The two lowest ³P° levels of charges −1, −1, +3/2 with masses 1, 1, ∞, by a spectral homotopy

Particles 1, 2 and 3 have charges −1, −1, +3/2 and masses 1, 1, ∞, and move in continuous space. The first two are identical, with spin ½. With ħ = 1,
H = p₁²/2 + p₂²/2 − 1.5/r₁ − 1.5/r₂ + 1/r₁₂,
where r₁ and r₂ are measured from particle 3.
The ³P° sector has L = 1, odd parity and antisymmetry in the positions of 1 and 2. Its continuum starts at E∞ = −1.125, the 1s energy of the pair (1, 3). Enclose its lowest levels E₁ ≤ E₂, relative to the binding energies Bₖ = E∞ − Eₖ, taking the bound on E₃ from a homotopy.

Bounds and the final ranges are rounded outwards (lower ends down, upper ends up), but Ritz values along the path to the nearest. Gaps, shortfalls and margins come from the printed numbers, unless stated otherwise.

The start. Dropping 1/r₁₂ leaves the hydrogenic H(0), whose lowest ³P° levels are at least −1.40625 (1s2p), −1.25000 (1s3p), −1.19532 (1s4p), −1.17000 (1s5p), −1.15625 (1s6p), −1.14796 (1s7p), −1.14258 (1s8p), −1.13889 (1s9p), −1.13625 (1s10p) and −1.13430 (1s11p).

The homotopy. H(t) = H(0) + t × 1/r₁₂ increases with t, so a lower bound on a level holds for all later t. Each step picks a t at which level j is still under the known bound ρ on level j + 1, and bounds level j by Temple's inequality, Eⱼ ≥ ⟨H⟩ − σ²/(ρ − ⟨H⟩), for a function of 170 terms with variance σ². It starts from H(0)'s level 10, and rounds each bound down:
t | known | ⟨H(t)⟩ | σ² | new
0.135 | E₁₀ ≥ −1.1343 | −1.134346 | 2.43e-9 | E₉ ≥ −1.1344
0.265 | E₉ ≥ −1.1344 | −1.134480 | 8.81e-9 | E₈ ≥ −1.1346
0.39 | E₈ ≥ −1.1346 | −1.134733 | 1.83e-8 | E₇ ≥ −1.13488
0.515 | E₇ ≥ −1.13488 | −1.135060 | 3.03e-8 | E₆ ≥ −1.13523
0.64 | E₆ ≥ −1.13523 | −1.135495 | 4.36e-8 | E₅ ≥ −1.13566
0.77 | E₅ ≥ −1.13566 | −1.135953 | 5.54e-8 | E₄ ≥ −1.13615
0.905 | E₄ ≥ −1.13615 | −1.136424 | 6.09e-8 | E₃ ≥ −1.13665
So the index falls from 10 to 3, and that level's Ritz value at t = 1 is −1.13304.

The lowest Ritz values along the path, in the homotopy's space of 170 terms:
t | E₁ | E₂ | E₃ | E₄ | E₅
0 | −1.40625 | −1.25000 | −1.19531 | −1.17000 | −1.15625
0.25 | −1.32636 | −1.21355 | −1.17455 | −1.15662 | −1.14691
0.5 | −1.25693 | −1.18261 | −1.15712 | −1.14544 | −1.13914
0.75 | −1.19990 | −1.15767 | −1.14318 | −1.13656 | −1.13299
1 | −1.15786 | −1.13941 | −1.13304 | −1.13012 | −1.12854

Temple and Lehmann. Take the bound on E₃ as ρ = −1.13665. No level lies between E₂ and ρ, so (H − E₂)(H + 1.13665) ≥ 0. Any ψ with ⟨H⟩ < −1.13665 and variance σ² then gives E₂ ≥ ⟨H⟩ − σ²/(−1.13665 − ⟨H⟩). Temple's bound uses the second Rayleigh–Ritz function, and Lehmann's the function that maximizes the right-hand side, among
ψ = [w₂P(Ω) + w₁P(Ω − 2)] exp(−1.5r₁ − 0.28r₂) + w₂P(Ω − 2) exp(−1.7r₁ − 1.7r₂) − (1 ↔ 2),
where wⱼ = xⱼ + iyⱼ, and each P(n) is any polynomial of degree n in r₁, r₂, r₁₂ (absent for n < 0). For φ = w₂ exp(−1.5r₁ − 0.28r₂), with θᵢ the angle at particle i,
Hφ/φ ≈ −1.1642 − 0.94/r₂ + 1/r₁₂,
[H, r₁₂]φ/φ ≈ −3/r₁₂ + 1.5 cos θ₁ + 0.28 cos θ₂ + w₁/(w₂r₁₂),
so a factor 1 + 0.5r₁₂ cancels φ's pole at r₁₂ = 0. In ψ the exchange term adds a node there, which changes that factor to 1 + 0.25r₁₂. The table gives the Ritz upper bound, that function's variance, the two lower bounds, and the gap from Lehmann to Ritz.
Ω | terms | Ritz | σ² | Temple | Lehmann | gap/B₂ | seconds
1 | 4 | −1.128 | 0.00265 | – | – | – | 0.01
2 | 12 | −1.13719 | 5.75e-4 | −2.3 | −1.160 | 1.6 | 0.03
3 | 28 | −1.13905 | 1.42e-4 | −1.199 | −1.152 | 0.90 | 0.07
4 | 55 | −1.13934 | 3.05e-5 | −1.151 | −1.1420 | 0.18 | 0.2
5 | 96 | −1.13940 | 5.57e-6 | −1.1415 | −1.13967 | 0.019 | 0.5
6 | 154 | −1.139407 | 6.36e-7 | −1.13964 | −1.139432 | 0.0017 | 1
Up to Ω = 1 the Ritz value exceeds −1.13665, so no lower bound is given. Interval arithmetic certifies −1.139432 ≤ E₂ ≤ −1.139407, and the upper bound gives the scale B₂ ≈ 0.01441.

What mattered for E₂. With the space at Ω = 5 restricted in one way at a time, the unrounded bounds lie this far from the unrounded Ritz value at Ω = 6, in units of B₂:
restriction | terms | Ritz above | Lehmann below
full space | 96 | 4.4e-4 | 0.018
without exp(−1.7r₁ − 1.7r₂) | 76 | 9.1e-4 | 0.24
no r₁₂ in P | 41 | 0.0061 | 0.70
even powers of r₁₂ in P | 60 | 0.0012 | 0.52
P linear in r₁₂ | 68 | 4.7e-4 | 0.073
P quadratic in r₁₂ | 84 | 4.4e-4 | 0.020
only the factor w₂ | 76 | 4.5e-4 | 0.024
exact cusps for each factor and exponential | 73 | 0.0021 | 0.26

Level 1. The lower bound on E₂, rounded down, now serves as ρ = −1.1395, with
ψ = [w₂P(Ω) + w₁P(Ω − 2)] exp(−1.5r₁ − 0.42r₂) + w₂P(Ω − 2) exp(−1.7r₁ − 1.7r₂) − (1 ↔ 2). Its first term has Hφ/φ ≈ −1.2132 − 0.66/r₂ + 1/r₁₂.
Ω | terms | Ritz | σ² | Temple | Lehmann | gap/B₁ | seconds
0 | 1 | −1.1473 | 0.00412 | −1.68 | −1.68 | 16 | 0.01
1 | 4 | −1.1556 | 9.03e-4 | −1.212 | −1.210 | 1.7 | 0.01
2 | 12 | −1.1576 | 1.82e-4 | −1.168 | −1.1638 | 0.19 | 0.04
3 | 28 | −1.1578 | 4.03e-5 | −1.1601 | −1.1591 | 0.040 | 0.1
4 | 55 | −1.1578547 | 5.24e-6 | −1.15815 | −1.15801 | 0.0047 | 0.2
5 | 96 | −1.15785657 | 4.31e-7 | −1.157881 | −1.157869 | 3.8e-4 | 0.7
6 | 154 | −1.15785670 | 4.33e-8 | −1.1578591 | −1.1578579 | 3.7e-5 | 2
So −1.1578579 ≤ E₁ ≤ −1.15785670, and the upper bound gives the scale B₁ ≈ 0.03286.

A certificate of 8 terms:
ψ = (1 + 0.14r₁₂ − 0.026r₁r₂ + 0.026r₁r₁₂ − 0.013r₁₂² + 0.0037r₂³ + 0.00044r₁₂³) w₂ exp(−1.5r₁ − 0.42r₂) + (0.32r₁₂) w₂ exp(−1.7r₁ − 1.7r₂) − (1 ↔ 2)
has ⟨H⟩ ≈ −1.15682 and σ² ≈ 7.93e-5. Subtracting 7.93e-5/0.01732 gives E₁ ≥ −1.1614, which is 0.11 B₁ short of the upper bound. Refitting without each term in turn, with unrounded coefficients, multiplies the shortfall by 5.2, 2.5, 2.0, 2.0, 1.7, 14, 1.3, 1.3.

Uncertified moments of three trial functions for E₁, where a cusp is the mean logarithmic slope of ψ at contact:
function | Ritz, Ω = 2 | Lehmann, Ω = 2 | Ritz, Ω = 6
⟨r₁⟩ = ⟨r₂⟩ | 4.954 | 5.139 | 5.163
⟨r₁₂⟩ | 8.993 | 9.356 | 9.410
⟨1/r₁₂⟩ | 0.1381 | 0.1296 | 0.1348
cusp in r₁ (Kato's value: −1.5) | −1.500 | −1.500 | −1.500

What the starting level buys:
start at t = 0 | steps in t | E₃ ≥ | margin over E₂'s upper bound, in B₂
E₃ ≥ −1.19532 | none | −1.19532 | too low
E₄ ≥ −1.17 | 0.305 | −1.17071 | too low
E₅ ≥ −1.15625 | 0.25, 0.5 | −1.15758 | too low
E₆ ≥ −1.14796 | 0.215, 0.425, 0.635 | −1.14964 | too low
E₇ ≥ −1.14258 | 0.185, 0.37, 0.55, 0.73 | −1.14457 | too low
E₈ ≥ −1.13889 | 0.165, 0.325, 0.485, 0.64, 0.805 | −1.14106 | too low
E₉ ≥ −1.13625 | 0.145, 0.29, 0.43, 0.57, 0.715, 0.86 | −1.13853 | 0.061
E₁₀ ≥ −1.1343 | 0.135, 0.265, 0.39, 0.515, 0.64, 0.77, 0.905 | −1.13665 | 0.19
For comparison, Bazley's method, which replaces 1/r₁₂ by the inverse of the matrix of r₁₂ on 11 hydrogenic states, gives E₃ ≥ −1.13330, a margin of 0.42 B₂.

What follows. Far out, the outer particle feels −0.5/r, so B = 0.125/ν² defines an effective quantum number ν. The last 2 columns show how far each lower bound falls short of the best upper one, divided by that level's scale.
k | Bₖ | ν | H(0) | Lehmann
1 | 0.03285670 to 0.03285790 | 1.950 to 1.951 | 7.6 | 3.7e-5
2 | 0.014407 to 0.014432 | 2.943 to 2.946 | 7.7 | 0.0017